Spin conditions in density-matrix bounds: HBNH⁺ with B–N at 1.9 Å, (7e, 8o)

The model geometry is linear, with these bond lengths in Å: B–N 1.31; B–H1 1.19; N–H2 1.02. From there B–N is set to 1.9 Å, the pieces moving rigidly. H is the Coulomb Hamiltonian of 7 electrons in the 8 natural orbitals of a ²B₁ CASSCF/cc-pVDZ solution, with 3 inner orbitals (3 a₁) kept full. This finite model is defined by its integrals in double precision, and its lower bounds say nothing about the continuum.

Orbitals (C2v labels; main atomic weights; outer means beyond the valence shells):
1 (a₁): σ(N–H2); N 2s 53%, H2 1s 29%
2 (a₁): σ(B–N); N 2p 44%, B 2p 22%, N 2s 20%
3 (b₂): π(B–N); N 2p 75%, B 2p 24%
4 (b₁): N 2pπ
5 (b₂): π*(B–N); B 2p 69%, N 2p 24%
6 (a₁): σ*(B–N); B 2p 35%, B 2s 28%, N 2s 16%
7 (a₁): σ*(N–H2); H2 1s 61%, N 2p 23%
8 (b₁): partly outer N pπ

The determinant Φ with occupations |22210000⟩ and unpaired spins up lies at −79.7535 hartree. E is H's lowest doublet eigenvalue, in millihartree (mEh) from there, and −E will be called the correlation energy. How much does each way of imposing the spin tighten the lower bound, and can the bounds order the doublet and the quartet of this H?

Energy bounds are rounded outwards (lower ones down, upper ones up). The gaps and percentages that follow come from the printed numbers.

⟨H⟩ is linear in the one- and two-electron density matrices (the moments), so its minimum under conditions that every state obeys is a lower bound, here certified in interval arithmetic. The minimizing moments are called the optimum. With annihilators a, occupations n = a†a and their total N, ⟨B†B⟩ ≥ 0 for any linear combination B of monomials aa (D), a†a† (Q) or a†a (G). For aaa (T1) or a†aa (T2), the three-electron terms cancel in ⟨B†B + BB†⟩ ≥ 0. T2′ is ⟨B†B + CC†⟩ ≥ 0, where C is of type a†aa and B adds single annihilators to it.

Full CI (588 ²B₁ functions) gives a state Ψ with the leading weights |22210000⟩ 0.875, |22012000⟩ 0.033, |21111100⟩ 0.023, |22111000⟩ 0.019, |20210200⟩ 0.011, |21210100⟩ 0.0059 and occupations 1.978, 1.934, 1.870, 0.988, 0.127, 0.070, 0.021, 0.013. Another doublet lies only about 23 mEh higher, so an optimum may resemble a mixture of states more than Ψ. Ψ proves E ≤ −143.199 and is numerically exact, so a lower bound's gap to that is its own slack. The lowest quartet (⁴B₁, led by |22111000⟩ 0.913, |21210100⟩ 0.028) is at most −2.738 and the lowest sextet (⁶B₁, led by |21111100⟩ 0.960, |12111100⟩ 0.010) is at most 316.3.

With only ⟨X(N − 7)⟩ = 0, for X = 1 or a†a, every spin is admitted. ⟨X(S_z − 1/2)⟩ = 0 admits every S ≥ 1/2. ⟨S²⟩ = 3/4 can also be put on spin-averaged moments. One can also fix ⟨S²⟩ together with any S_z of the doublet. In the top component, S_z = 1/2, which is Ψ's and has 4 ↑ and 3 ↓ electrons, ⟨S₋S₊⟩ = 3/4 − 1/2×3/2 = 0, so ⟨XS₊⟩ = 0 as well.

Lower bounds on E, with gaps over the correlation energy (– was not run):
imposed | moments | DQG | DQG+T1 | DQG+T1+T2′ | seconds | ⟨S²⟩ at DQG
no spin | 352 | −178.5 (25%) | −162.90 (14%) | −145.93 (1.9%) | 0.09/0.2/1.5 | 0.74
S², averaged | 352 | −178.5 (25%) | −161.72 (13%) | −145.72 (1.8%) | 0.09/0.2/1.4 | 0.75
S_z = 1/2 alone | 876 | −167.4 (17%) | −153.67 (7.3%) | – | 0.5/0.9 | 0.81
S², S_z = 1/2, S₊ | 876 | −165.5 (16%) | −153.20 (7.0%) | −144.524 (0.93%) | 0.5/0.9/6.6 | 0.75

The top component closes 37% of the averaged DQG gap.

With S_z = 1/2 alone, the DQG optimum breaks ⟨XS₊⟩ = 0 for X = a†₄↓a₄↑.
term of XS₊ | Ψ | that optimum
a†₁↑a†₄↓a₄↑a₁↓ | −0.001 | −0.003
a†₂↑a†₄↓a₄↑a₂↓ | −0.003 | −0.007
a†₃↑a†₄↓a₄↑a₃↓ | −0.005 | 0.012
n₄↓ − n₄↑n₄↓ | 0.020 | 0.042
a†₄↓a†₅↑a₅↓a₄↑ | −0.008 | −0.006
a†₄↓a†₆↑a₆↓a₄↑ | −0.002 | 0.001
a†₄↓a†₇↑a₇↓a₄↑ | −0.001 | 0.001
a†₄↓a†₈↑a₈↓a₄↑ | 0.000 | −0.002
sum | 0.000 | 0.038

Even in the top component, the DQG optimum violates T1, for example on orbitals 4 [N 2pπ] and 8 [partly outer N pπ]. For B = a₈↑a₄↓a₄↑ (braces are anticommutators), {B†, B} = n₄↑n₄↓n₈↑ + (1−n₄↑)(1−n₄↓)(1−n₈↑) = 1 − n₄↑ − n₄↓ − n₈↑ + n₄↑n₄↓ + n₄↑n₈↑ + n₄↓n₈↑ has the mean 0.001 in Ψ, but −0.005 in that optimum. Alone, this inequality gains next to nothing.

There too, the DQG optimum violates T2, for example on orbitals 2 [σ(B–N)], 4 [N 2pπ], 6 [σ*(B–N)] and 8 [partly outer N pπ]. Take B₁ = a†₆↓a₈↑a₄↓ and B₂ = a†₂↓a₄↓a₄↑.
rounded mean of | Ψ | DQG
{B₁†, B₁} = n₄↓(1−n₆↓)n₈↑ + (1−n₄↓)n₆↓(1−n₈↑) = n₆↓ − n₄↓n₆↓ + n₄↓n₈↑ − n₆↓n₈↑ | 0.030 | 0.033
{B₂†, B₂} = (1−n₂↓)n₄↑n₄↓ + n₂↓(1−n₄↑)(1−n₄↓) | 0.009 | 0.001
{B₁†, B₂} = −[n₄↓ + (1−n₄↓)]a†₂↓a†₈↑a₆↓a₄↑ = −a†₂↓a†₈↑a₆↓a₄↑ | 0.011 | 0.014
In the last column the cross term's size exceeds the Cauchy–Schwarz limit √(0.033×0.001) = 0.006. For B = B₁ − 2B₂, ⟨B†B + BB†⟩ = 0.033 + 4×0.001 − 4×0.014 = −0.019, against 0.022 in Ψ. Alone, this 2×2 block gains next to nothing.

With averaged moments, the DQG optimum violates T1, for example on orbitals 3 [π(B–N)] and 5 [π*(B–N)]. For B = a₅↑a₃↓a₃↑, {B†, B} = n₃↑n₃↓n₅↑ + (1−n₃↑)(1−n₃↓)(1−n₅↑) = 1 − n₃↑ − n₃↓ − n₅↑ + n₃↑n₃↓ + n₃↑n₅↑ + n₃↓n₅↑ has the mean 0.003 in the averaged Ψ, but −0.010 in that optimum.

The quartet is bounded with averaged moments and ⟨S²⟩ = 15/4. With the top component's bounds and the two trial energies, that encloses its height above the doublet.
conditions | quartet ≥ | at least | at most
DQG | −46.2 | −46.2 − (−143.199) = 96.999 | −2.738 − (−165.5) = 162.762
DQG+T1 | −21.41 | −21.41 − (−143.199) = 121.789 | −2.738 − (−153.20) = 150.462
DQG+T1+T2′ | −10.97 | −10.97 − (−143.199) = 132.229 | −2.738 − (−144.524) = 141.786
DQG proves that the doublet is the lower of the two in these orbitals, and the last rung pins the splitting to a width of 9.557, or 6.8% of the trial energies' difference.